Magnetization steps of spins 1/2 on a pair of 8-rings joined through a linking site

All 17 sites have spin s = 1/2. H = Σ J Sᵢ·Sⱼ over 18 bonds:
J = 1 on the path 1–2–…–8, the path 9–10–…–16, 1–8, 1–17, 9–16, 9–17
Bound the lowest energy E(S) of each total spin. With M the total Sᶻ, which M are provably the ground state's in H − hM?

Bounds on E(S) are rounded outwards (lower ones down, upper ones up), and the largest ε is rounded up. Gaps, steps and percentages come from the printed numbers.

The polarized state has E(17/2) = 18×0.25 = 4.5. A magnon Σ uᵢS⁻ᵢ lowers this by ε if εuᵢ = Σⱼ J sⱼ(uᵢ − uⱼ). Here Σⱼ J sⱼ is 1.5 on {1,9} and 1 on {2…8,10…17}, which leads to ε(ε − 1)²(ε² − 2ε + 1/2)²(ε⁵ − (11/2)ε⁴ + (21/2)ε³ − 8ε² + 2ε − 1/16)(ε⁵ − (13/2)ε⁴ + (31/2)ε³ − (33/2)ε² + (15/2)ε − 17/16) = 0. The largest ε is just under 2.3312. Magnons are bosons whose hard cores and SᶻSᶻ repulsion (J > 0) only raise the energy, so E(17/2 − k) ≥ 4.5 − 2.3312k, and ε is the saturation field.

For S = 5/2, split H − 1.8M into solvable pieces, whose minima add up to a lower bound. S(A) sums the spins on the sites A, and a ⊗ b → c gives the sizes of two spins and of their sum. M′ is a piece's own M:
  0.45 S₁·S₂ − 0.45M′ is least at 1/2 ⊗ 1/2 → 0: 0.45×(−0.75) − 0.45×0 = −0.3375; likewise S₁·S₈, S₉·S₁₀ and S₉·S₁₆
  0.2 S₁·S₁₇ − 0.2M′ is least at 1/2 ⊗ 1/2 → 0: 0.2×(−0.75) − 0.2×0 = −0.15; likewise S₉·S₁₇
  0.9 S₂·S₃ − 0.9M′ is least at 1/2 ⊗ 1/2 → 0: 0.9×(−0.75) − 0.9×0 = −0.675; likewise S₇·S₈, S₁₀·S₁₁ and S₁₅·S₁₆
  0.8 S₃·S₄ − 0.8M′ is least at 1/2 ⊗ 1/2 → 0: 0.8×(−0.75) − 0.8×0 = −0.6; likewise S₆·S₇, S₁₁·S₁₂ and S₁₄·S₁₅
  0.9 S₄·S₅ − 0.9M′ is least at 1/2 ⊗ 1/2 → 0: 0.9×(−0.75) − 0.9×0 = −0.675; likewise S₅·S₆, S₁₂·S₁₃ and S₁₃·S₁₄
  0.25 S₁·S(2,17) − 0.35M′ is least at 1/2 ⊗ 1 → 1/2: 0.25×(−1) − 0.35×(1/2) = −0.425; likewise S₁·S(8,17), S₉·S(10,17) and S₉·S(16,17)
  0.3 S₁·S(2,8,17) is least at 1/2 ⊗ 3/2 → 1: 0.3×(−1.25) = −0.375; likewise S₉·S(10,16,17)
  0.1 S₃·S(2,4) − 0.1M′ is least at 1/2 ⊗ 1 → 1/2: 0.1×(−1) − 0.1×(1/2) = −0.15; likewise S₇·S(6,8), S₁₁·S(10,12) and S₁₅·S(14,16)
  0.1 S₄·S(3,5) is least at 1/2 ⊗ 1 → 1/2: 0.1×(−1) = −0.1; likewise S₆·S(5,7), S₁₂·S(11,13) and S₁₄·S(13,15)
Bonds in several pieces get their full J: 0.45 + 0.3 + 0.25 = 1 on 1–2; 0.3 + 2×0.25 + 0.2 = 1 on 1–17; 0.9 + 0.1 = 1 on 2–3, 4–5; 0.8 + 2×0.1 = 1 on 3–4 (and bonds equivalent by symmetry). The pieces' fields total 2×0.45 + 2×0.35 + 0.2 = 1.8 on 1, 9; 0.9 + 0.45 + 0.35 + 0.1 = 1.8 on 2, 8, 10, 16; 0.9 + 0.8 + 0.1 = 1.8 on 3, 4, 6, 7, 11, 12, 14, 15; 2×0.9 = 1.8 on 5, 13; 4×0.35 + 2×0.2 = 1.8 on 17. The sum is −4×0.3375 − 2×0.15 − 4×0.675 − 4×0.6 − 4×0.675 − 4×0.425 − 2×0.375 − 4×0.15 − 4×0.1 = −12.9, so at M = S, E(S) ≥ −12.9 + 1.8S.

A moment bound minimizes ⟨H⟩ requiring only ⟨O†O⟩ ≥ 0 for spin polynomials O of a given degree (at degree 3, scalars and vectors on connected sites), and that S² acts as S(S+1) in the moments used. From degree 2 it also uses two facts about a sector's lowest state: ⟨[H, Sᵢ·Sⱼ×Sₖ]⟩ = 0, and ⟨[O, [H, O]]⟩ ≥ 0 for O = Σ c Sᵢ·Sⱼ. At S = 5/2 the sizes are 36 (<0.1 s), 1257 (3 s) and 1629 (5 s) moments. Certified bounds on E(S), with the pieces retuned for each S:
S | multiplets | magnons ≥ | pieces ≥ | degree 1 ≥ | degree 2 ≥ | degree 3 ≥ | trial ≤
15/2 | 16 | 2.168 | 2.055 | −5.867 | 2.168 | 2.168 | 2.169
13/2 | 119 | −0.163 | −0.389 | −7.715 | −0.013 | 0.057 | 0.085
11/2 | 544 | −2.494 | −2.389 | −9.306 | −2.020 | −1.897 | −1.804
9/2 | 1700 | −4.825 | −4.389 | −10.643 | −3.837 | −3.720 | −3.644
7/2 | 3808 | −7.156 | −6.389 | −11.727 | −5.390 | −5.256 | −5.099
5/2 | 6188 | −9.488 | −8.389 | −12.561 | −6.601 | −6.519 | −6.463
3/2 | 7072 | −11.819 | −8.500 | −13.150 | −7.361 | −7.292 | −7.198
1/2 | 4862 | −14.150 | −8.500 | −13.501 | −7.769 | −7.755 | −7.748

Relative to the spectrum's width, about 4.5 + 7.748 = 12.248, the worst gaps to the trial energies are 52% for magnons (at S = 1/2), 16% for pieces (at S = 5/2), 66% for degree 1 (at S = 15/2), 2.4% for degree 2 (at S = 7/2) and 1.3% for degree 3 (at S = 7/2).

M = S is lowest wherever its trial energy − hS is below the lower bound − hS′ of every other spin S′. That proves these steps below saturation:
  M = 1/2 between h = 0 and −7.292 + 7.748 = 0.456
  M = 3/2 between h = −7.198 + 7.755 = 0.557 and −6.519 + 7.198 = 0.679
  M = 5/2 between h = −6.463 + 7.292 = 0.829 and −5.256 + 6.463 = 1.207
  M = 9/2 between h = −3.644 + 5.256 = 1.612 and −1.897 + 3.644 = 1.747
  M = 13/2 between h = 0.085 + 1.897 = 1.982 and 2.168 − 0.085 = 2.083
  M = 15/2 between h = 2.169 − 0.057 = 2.112 and 4.5 − 2.169 = 2.331
The widest of these, at 1/17 of the full M, spans 20% of the saturation field. The table leaves M = 7/2 and 11/2 undecided. The graph is bipartite, so Lieb–Mattis gives S = 1/2 at h = 0 without any numerics.